Hydrogen in a hard sphere with a trigonal field and a magnetic field

In atomic units and without spin, H = ½(p + A)² − 1/r + 0.03(x³ − 3xy²), with A = 0.25(−y, x, 0), in the continuum ball r < 4, with ψ = 0 at its wall. Enclose E, the lowest level with L_z ≡ 0 mod 3 and even parity in z. Levels are counted within that sector.

Bounds are rounded outwards (lower ones and floors down, upper ones up). Gaps come from the printed numbers.

Split off U = 0.03(x³ − 3xy²) + 0.03125(x² + y²), which is at least −1.92 in the ball. The rest, including 0.25L_z, separates, and local energies bound its first levels:
level | orbital (m) | at least | with U = −1.92
1 | 1s | −0.4833 | −2.4033
2 | 4f (−3) | 0.3930 | −1.5270
3 | 2s | 0.4202 | −1.4998
4 | 3d (0) | 0.6213 | −1.2987
5 | 7i (−6) | 1.6156 | −0.3044
6 | 6h (−3) | 1.6369 | −0.2831
7 | 5g (0) | 1.7299 | −0.1901
8 | 3s | 1.8727 | −0.0473
9 | 4f (3) | 1.8930 | −0.0270
10 | 4d (0) | 2.0684 | 0.1484
11 | 5f (−3) | 2.1723 | 0.2523
12 | 7i (0) | 3.1156 | 1.1956

Try f = (4 − r)Y(0, 0), where Y(ℓ, m) are normalized spherical harmonics with Condon–Shortley signs.
  (x³ − 3xy²)Y(0, 0) = r³[−(2√35/35)Y(3, 3) + (2√35/35)Y(3, −3)], and ⟨r³⟩ = 80/7.
  (x² + y²)Y(0, 0) = r²[(2/3)Y(0, 0) − (2√5/15)Y(2, 0)], and ⟨r²⟩ = 32/7.
With ⟨½p²⟩ = 5/16 and ⟨1/r⟩ = 5/8, E ≤ 0.3125 − 0.625 + 2/21 ≤ −0.2172, and the variance is 0.2723. Temple's bound E ≥ ⟨H⟩ − variance/(ρ − ⟨H⟩) needs a floor ρ under level 2 but above ⟨H⟩, and −1.5270 is too low.

To raise it, replace U by sU − 1.92(1 − s), so that every level rises with s. A floor ρ for one level then stays valid at larger s. There, each negative root of (H − ρ)v = μ(H − ρ)²v in a basis gives a floor ρ + 1/μ for one of the levels below (Lehmann). With 190 polynomials, and each s chosen beforehand from their Ritz values:
s | floor used | new floors, from level 1 | seconds, given the matrices
0.4 | 1.1956 for level 12 | −1.6182, −0.7669, −0.6365, −0.4741, 0.4817, 0.5712, 0.6653, 0.7282, 0.8381, 0.9480, 1.1330 | 0.01
0.45 | 1.1330 for level 11 | −1.5203, −0.6750, −0.5318, −0.3682, 0.5748, 0.6752, 0.7736, 0.8249, 0.9436, 1.0492 | 0.01
0.5 | 0.9436 for level 9 | −1.4225, −0.5835, −0.4279, −0.2618, 0.6674, 0.7781, 0.8804, 0.9227 | 0.01
0.55 | 0.7781 for level 6 | −1.3247, −0.4924, −0.3250, −0.1550, 0.7574 | 0.01
0.95 | 0.7574 for level 5 | −0.5435, 0.2262, 0.4782, 0.7054 | 0.01
1 | 0.7054 for level 4 | −0.4460, 0.3147, 0.5770 | 0.01
With ρ = 0.3147 as the floor for level 2, the single function f gives about −0.21726 − 0.2723/0.5320, so E ≥ −0.73. Two orthogonal functions, each normalized, do better:
function | row of H | row of H² | coefficient
(4 − r)Y(0, 0) | −0.217, 0.394 | 0.3195, 0.1631 | 5
(4 − r)(r − 2)Y(0, 0) | 0.394, 0.549 | 0.1631, 1.2951 | −1
That mixture has ⟨H⟩ ≈ −8.816/26 ≈ −0.339, ⟨H²⟩ ≈ 7.6516/26 ≈ 0.2943 and variance 0.179, so −0.62 ≤ E ≤ −0.33.

Lehmann's lower bound is Temple's for the best mixture. Here it and Ritz's upper bound use polynomials in r, x, y and z that vanish at the wall, and Δ ≈ 0.761 is the distance to level 2.
degree | functions | Lehmann from 0.3147 | Ritz | gap/Δ | seconds, given the matrices
1 | 1 | −0.73 | −0.21 | 0.68 | 0.003
2 | 2 | −0.62 | −0.38 | 0.32 | 0.003
3 | 4 | −0.507 | −0.432 | 0.099 | 0.003
4 | 8 | −0.4520 | −0.4436 | 0.011 | 0.003
5 | 13 | −0.44666 | −0.44568 | 0.0013 | 0.003
7 | 30 | −0.44603 | −0.44591 | 1.6e-4 | 0.004
9 | 57 | −0.4459954 | −0.4459898 | 7.4e-6 | 0.005
11 | 98 | −0.44599469 | −0.44599443 | 3.4e-7 | 0.008
The first floor, −1.5270, is below E itself.

The best function has ⟨x³ − 3xy²⟩ ≈ −0.542 (f has 0) and ⟨x² + y²⟩ ≈ 1.45 (f has 3.05), and its largest weights are 0.9932 on Y(0, 0), 0.0056 on Y(3, −3), 8.8e-4 on Y(3, 3), 1.5e-4 on Y(2, 0) and 1.0e-4 on Y(6, −6) (uncertified).

Scaling the applied fields:
factor | steps in s | level 2's floor before | after | lower | upper
0.1 | 1 | 0.2282 | 0.4108 | −0.482873 | −0.482872
0.3 | 2 | −0.1558 | 0.4207 | −0.479747 | −0.479746
0.7 | 5 | −0.9238 | 0.3980 | −0.464514 | −0.464512
1 | 6 | −1.5270 | 0.3147 | −0.445995 | −0.445994
At factor 1.3 no bound was found.